Ground-state phase diagram of the Ising model on the Lieb lattice

The infinite Lieb lattice consists of the integer points (x, y) with no odd coordinate (type A) or one (type B), with metric R² = x² + y². Each site has a spin σ = ±1, and H = Σ J σᵢσⱼ + Σ Y σᵢσⱼσₖσₗ, counting each pair once, with couplings labelled by symmetry class. Y acts on every image of the 4-site cluster (−1,0), (0,0), (1,0), (0,1) (4/3 per site).

class | R² | example | pairs per site
1 | 1 | (0,0) to (1,0), A–B | 4/3
2 | 2 | (1,0) to (0,1), B–B | 4/3
3 | 4 | (0,0) to (2,0), A–A | 2/3

Bound the ground-state energy per site, E₀, for all real J₁, J₂, J₃ and Y.

With spatial averages C = ⟨σᵢσⱼ⟩ and U = ⟨σᵢσⱼσₖσₗ⟩, the energy per site is E = (4/3)J₁C₁ + (4/3)J₂C₂ + (2/3)J₃C₃ + (4/3)YU. An inequality that holds in every state of a small cluster can be averaged over all the cluster's symmetry images. That makes it a linear constraint on these moments in any configuration, periodic or not. Below, a, b, c, … are the values on a cluster's sites, in order, and brackets give the classes of their pairs.

On the straight row a (0,0), b (1,0), c (2,0) [ab, bc in class 1; ac in 3], ⟨(a−b+c)²⟩ = 3 − 4C₁ + 2C₃ ≥ 1, as the sum is odd, so L₁ = 1 − 2C₁ + C₃ ≥ 0.
On the right triangle a (0,0), b (1,0), c (0,1) [ab, ac in 1; bc in 2], (b+c−a)² ≥ 1 gives L₂ = 1 − 2C₁ + C₂ ≥ 0.
On the sites of L₁, (a+b+c)² ≥ 1 gives L₃ = 1 + 2C₁ + C₃ ≥ 0.
On the sites of L₂, (a+b+c)² ≥ 1 gives L₄ = 1 + 2C₁ + C₂ ≥ 0.
On a (−1,0), b (0,0), c (1,0), d (0,1), add these lines, whose means follow the arrows:
  −(ab + bc) → −2C₁
  −(ad + cd) → −2C₂
  2abcd → 2U
Over 2⁴ states the least sum is −2, so L₅ = 1 − C₁ − C₂ + U ≥ 0.
On the sites of L₅, add:
  ab + bc → 2C₁
  −(ad + cd) → −2C₂
  −2abcd → −2U
Over 2⁴ states the least sum is −2, so L₆ = 1 + C₁ − C₂ − U ≥ 0.
On the centred square a (0,−1), b (−1,0), c (0,0), d (1,0), e (0,1), add:
  ab + ad + be + de → 4C₂
  −2(abcd + abce + acde + bcde) → −8U
Over 2⁵ states the least sum is −4, so L₇ = 1 + C₂ − 2U ≥ 0.
On the sites of L₇, add:
  ab + ad + be + de → 4C₂
  2(abcd + abce + acde + bcde) → 8U
Over 2⁵ states the least sum is −4, so L₈ = 1 + C₂ + 2U ≥ 0.

These, with the obvious 1 − C₃ ≥ 0, enclose a polytope with 11 vertices. As E is linear, its least value at a vertex bounds E₀ from below.

vertex | k with Lₖ = 0 | C₁ | C₂ | C₃ | U | E
I | 1, 2, 5, 6, 7 | 1 | 1 | 1 | 1 | (4J₁ + 4J₂ + 2J₃ + 4Y)/3
II | 2, 4, 7, 8 | 0 | −1 | 1 | 0 | (2J₃ − 4J₂)/3
III | 3, 4, 5, 6, 8 | −1 | 1 | 1 | −1 | (4J₂ + 2J₃ − 4J₁ − 4Y)/3
IV | 2, 5, 8 | 1/2 | 0 | 1 | −1/2 | (2J₁ + 2J₃ − 2Y)/3
V | 1, 2, 5, 8 | 1/2 | 0 | 0 | −1/2 | (2J₁ − 2Y)/3
VI | 1, 3, 5, 6 | 0 | 1 | −1 | 0 | (4J₂ − 2J₃)/3
VII | 1, 2, 3, 4, 7, 8 | 0 | −1 | −1 | 0 | (−4J₂ − 2J₃)/3
VIII | 4, 6, 7 | −1/2 | 0 | 1 | 1/2 | (2J₃ + 2Y − 2J₁)/3
IX | 3, 4, 6, 7 | −1/2 | 0 | 0 | 1/2 | (2Y − 2J₁)/3
X | 1, 3, 6, 7 | 0 | 1/3 | −1 | 2/3 | (4J₂ − 6J₃ + 8Y)/9
XI | 1, 3, 5, 8 | 0 | 1/3 | −1 | −2/3 | (4J₂ − 6J₃ − 8Y)/9

Periodic structures realize these:
I: σ = +1 everywhere.
II: σ = −1 only where x ≡ 1 mod 2 (3-site cell).
III: σ = −1 on type A and σ = +1 on type B.
IV: σ = +1 only at (0,1), with periods (2,2), (2,−2) (6-site √2×√2 cell).
V: σ = −1 only where y ≡ 0, 3 mod 4 (6-site cell).
VI: σ = −1 only where x + y ≡ 0 mod 4 (6-site √2×√2 cell).
VII: σ = −1 only at (0,0), (1,0), (1,2), with periods (2,2), (2,−2) (6-site √2×√2 cell).
VIII: σ = −1 only at (0,0), (0,1), (0,2), with periods (2,2), (2,−2) (6-site √2×√2 cell).
IX: σ = −1 only where 2x + y ≡ 0, 3 mod 4 (6-site cell).
X: σ = −1 only at (0,0), (1,0), (3,0), (4,0), (0,1), (2,1), (1,2), (0,3), (0,4), with periods (2,2), (6,−6) (18-site cell).
XI: σ = −1 only at (0,0), (4,0), (0,1), (2,1), (1,2), (0,3), (0,4), (1,4), (1,6), with periods (2,2), (6,−6) (18-site cell).

As all 11 are realized, the bound is always exact. A realized vertex is a ground state wherever no adjacent vertex (in brackets) is lower, for example:
IX: 2J₂ + J₃ ≥ J₁ + 3Y (III), J₁ ≥ 2J₂ + J₃ + Y (VII), J₃ ≥ 0 (VIII), 3J₁ + 2J₂ + Y ≥ 3J₃ (X).
X: 3J₁ + 2J₂ + 3J₃ + Y ≥ 0 (I), J₂ ≥ Y (VI), 2J₂ + Y ≤ 0 (VII), 3J₃ ≥ 3J₁ + 2J₂ + Y (IX).
XI: 2J₂ + 3J₃ ≥ 3J₁ + Y (III), 3J₁ + 3J₃ + Y ≥ 2J₂ (V), J₂ + Y ≥ 0 (VI), Y ≥ 2J₂ (VII).

The last table starts from the box in which each moment has its own range, and admits the Lₖ by cluster size. It counts the region's vertices and those that a structure realizes. The searches whose results were kept took 0.7 s.

inequalities | vertices | realized | relative volume
none | 16 | 2 | 8.47
up to 3 sites | 10 | 2 | 2.82
up to 4 sites | 13 | 3 | 1.75
up to 5 sites | 11 | 11 | 1.00